Weighted clusters for the mixed-spin (1/2, 1) XXZ model on the two-sublattice CdSO₄ net, J = (1, 1), Δ = 0.5

Spins 1/2 (A sites) and 1 (B sites) sit on the infinite CdSO₄ net (layers of parallel chains, stacked crosswise). Its 3D cell has four sites (A1, A2, B1, B2), and B2(−1,1,0) is B2 shifted by (−1,1,0) cells. Each cell's eight bonds form two symmetry classes:
class 1, J₁ = 1: A1–B2, A1–B2(−1,1,0), A2–B1, A2–B1(−1,−1,0) (making chains)
class 2, J₂ = 1: A1–B1, A1–B1(0,0,1), A2–B2(−1,0,0), A2–B2(−1,0,−1) (making chains)
H = Σ J (SˣᵢSˣⱼ + SʸᵢSʸⱼ + Δ SᶻᵢSᶻⱼ) counts each bond once, with Δ = 0.5 and ħ = 1. Bound the ground-state energy per site, e.

Bounds are rounded outwards (lower ones down, upper ones up), and the levels in the term-by-term sum down. Gaps and percentages come from the printed numbers.

Let t₁, t₂ be the means of ⟨SˣSˣ + SʸSʸ⟩ over each class and z₁, z₂ those of ⟨SᶻSᶻ⟩ over each class. Then e = t₁ + t₂ + 0.5 z₁ + 0.5 z₂. One bond splits by its total Sᶻ, with levels −0.125 ± √0.515625, 0.25. Term by term, e ≥ −2 × 0.8431 = −1.6862.

Any state bounds e from above. These repeat a unit along the given cell vectors, perhaps with commuting or disjoint gates on top, so that interval arithmetic can evaluate them on the infinite lattice.
optimized unit | repeated by | e ≤
four unentangled spins | (1,0,0) (0,1,0) (0,0,1) | −1 + 10⁻⁶
four spins with 8 commuting gates exp(−iθSᶻSᶻ), one a bond, in local axes | (1,0,0) (0,1,0) (0,0,1) | −1.1070
one 12-site cluster | (1,1,−1) (1,−1,0) (0,1,1) | −1.0609
one 12-site and one 4-site cluster joined by one 4-site and four 3-site gates | (1,1,1) (1,1,−1) (0,2,0) | −1.0944

For Anderson's cluster bound, spread one cell's total couplings, 4 for t₁, 4 for t₂, 2 for z₁ and 2 for z₂, over the matching terms in a cluster, to make an operator W. Averaged over its symmetry copies, ⟨W⟩ = 4e in the ground state, so e ≥ λ/4 for its lowest eigenvalue λ. The weights can be tuned, and other terms added with weights that cancel over equivalent places, since neither changes that average. These are six of 47 clusters tried with tuned weights, each the best trade-off of bound and simplicity in its size range, except V, picked as a weaker contrast:
I, A1 with three of its four neighbours: A1, B2(−1,1,0), B1, B1(0,0,1)
II, A1 with its four neighbours: A1, B1, B1(0,0,1), B2, B2(−1,1,0)
III, a class-2 bond with five of its six neighbours: A1, B1, B1(0,0,1), A2, A2(1,1,0), B2, B2(−1,1,0)
IV, A1 with its four neighbours and four further sites: A1, B1, B1(0,0,1), B2, B2(−1,1,0), A2, A2(0,0,1), A2(1,1,0), A2(1,1,1)
V, B1 with two of its four neighbours and six further sites: B1, A1, A1(0,0,−1), B2, B2(0,0,−1), B2(−1,1,0), B2(−1,1,−1), A2(1,0,0), A2(0,1,0)
VI, a class-2 bond with its six neighbours and four further sites: A1, B1, A1(0,0,−1), B1(0,0,1), A2, A2(1,1,0), B2, B2(−1,1,0), A2(1,0,0), A2(0,1,0), A2(1,0,1), A2(0,1,1)

The table has certified lower bounds on e, with the number of free weights in brackets. The gap is from a row's best bound to the best trial state's energy, relative to that energy's magnitude, 1.1070.
cluster | sites | bonds by class | equal weights | tuned weights | added one- and two-site terms | added three-site terms | gap | seconds
I | 4 | 1+2 | −1.2708 | none free | −1.2702 (1) | none free | 15% | 0.1
II | 5 | 2+2 | −1.1823 | none free | −1.1823 (1) | none free | 6.8% | 0.3
III | 7 | 4+2 | −1.2275 | −1.1758 (4) | −1.1755 (9) | −1.1755 (22) | 6.2% | 1
IV | 9 | 6+2 | −1.2301 | −1.1715 (2) | −1.1714 (3) | none free | 5.8% | 2
V | 9 | 4+6 | −1.2398 | −1.2203 (2) | −1.2202 (3) | none free | 10% | 0.8
VI | 12 | 4+7 | −1.2882 | −1.1628 (10) | −1.1569 (35) | not run | 4.5% | 16
On VI, tuned weights close 69% of the gap from −1.2882 and added one- and two-site terms 3.3%. The 7 sites of III beat the 9 of V by 0.0447.

Number the sites of IV from 1 to 9. Each row's terms share its weight evenly.
for | terms | equal weight | mean in a ground state of that W | tuned weight
t₁ | 1–4, 1–5 | 4/3 | −0.470 | 3.4
t₁ | 2–6, 2–8, 3–7, 3–9 | 8/3 | −0.614 | 0.6
t₂ | 1–2, 1–3 | 4 | −0.542 | 4
z₁ | 1–4, 1–5 | 2/3 | −0.037 | 1.9
z₁ | 2–6, 2–8, 3–7, 3–9 | 4/3 | −0.162 | 0.1
z₂ | 1–2, 1–3 | 2 | −0.123 | 2
Equal weights let t₁ be −0.614 on 2–6 but −0.470 on the equivalent 1–4. Tuning gives these two terms the weights 0.15 and 1.7, and both means become −0.547 in a mixture of the tuned W's lowest states. For total Sᶻ = 1/2, 3/2, 5/2, 7/2, 9/2, W's lowest levels are −4.6860, −4.6335, −4.5120, −4.2868, −3.9141, and no other sector goes below the least of them. With these rounded weights, interval Cholesky factorization proves W ≥ −4.6861, so e ≥ −1.1716. The table's −1.1715 comes from a separate certificate, with the weights tuned to seven decimals.

The best lower bound is the table's entry for VI with added one- and two-site terms, whose certificate isn't printed. So −1.1569 ≤ e ≤ −1.1070, which is 0.1070 to 0.1569 below the unentangled state's −1. Quantum Monte Carlo on 1536 sites at temperature 1/20 gives an uncertified −1.1143 ± 0.0004, 85% of the way from the lower bound to the upper.
uncertified mean | optimum of cluster VI | best trial state | difference × coefficient in e
t₁ | −0.5439 | −0.5204 | 0.0235
t₂ | −0.5406 | −0.5204 | 0.0202
z₁ | −0.0717 | −0.0661 | 0.0028
z₂ | −0.0728 | −0.0661 | 0.0034
The last column adds up to 0.0499, which is cluster VI's gap.

Retuning cluster IV, without added terms, at other values of Δ gives these bounds, beside its uncertified means:
Δ | e ≥ | t₁ | t₂ | z₁ | z₂
−0.1 | −1.0916 | −0.55 | −0.56 | −0.06 | −0.07
0.1 | −1.1168 | −0.55 | −0.56 | −0.06 | −0.07
0.3 | −1.1435 | −0.55 | −0.56 | −0.06 | −0.07
0.7 | −1.2009 | −0.55 | −0.55 | −0.07 | −0.08
0.9 | −1.2320 | −0.54 | −0.54 | −0.08 | −0.09
1.3 | −1.4885 | −0.17 | −0.20 | −0.43 | −0.43
Used as a trial state at another Δ, the original ground state has energy e + (z₁ + z₂)(Δ − 0.5), which can't be below that row's bound. Since e ≤ −1.1070, Δ = 0.9 gives z₁ + z₂ ≥ (−1.2320 + 1.1070)/0.4 ≥ −0.313 and Δ = −0.1 gives z₁ + z₂ ≤ (−1.0916 + 1.1070)/(−0.6) ≤ −0.025.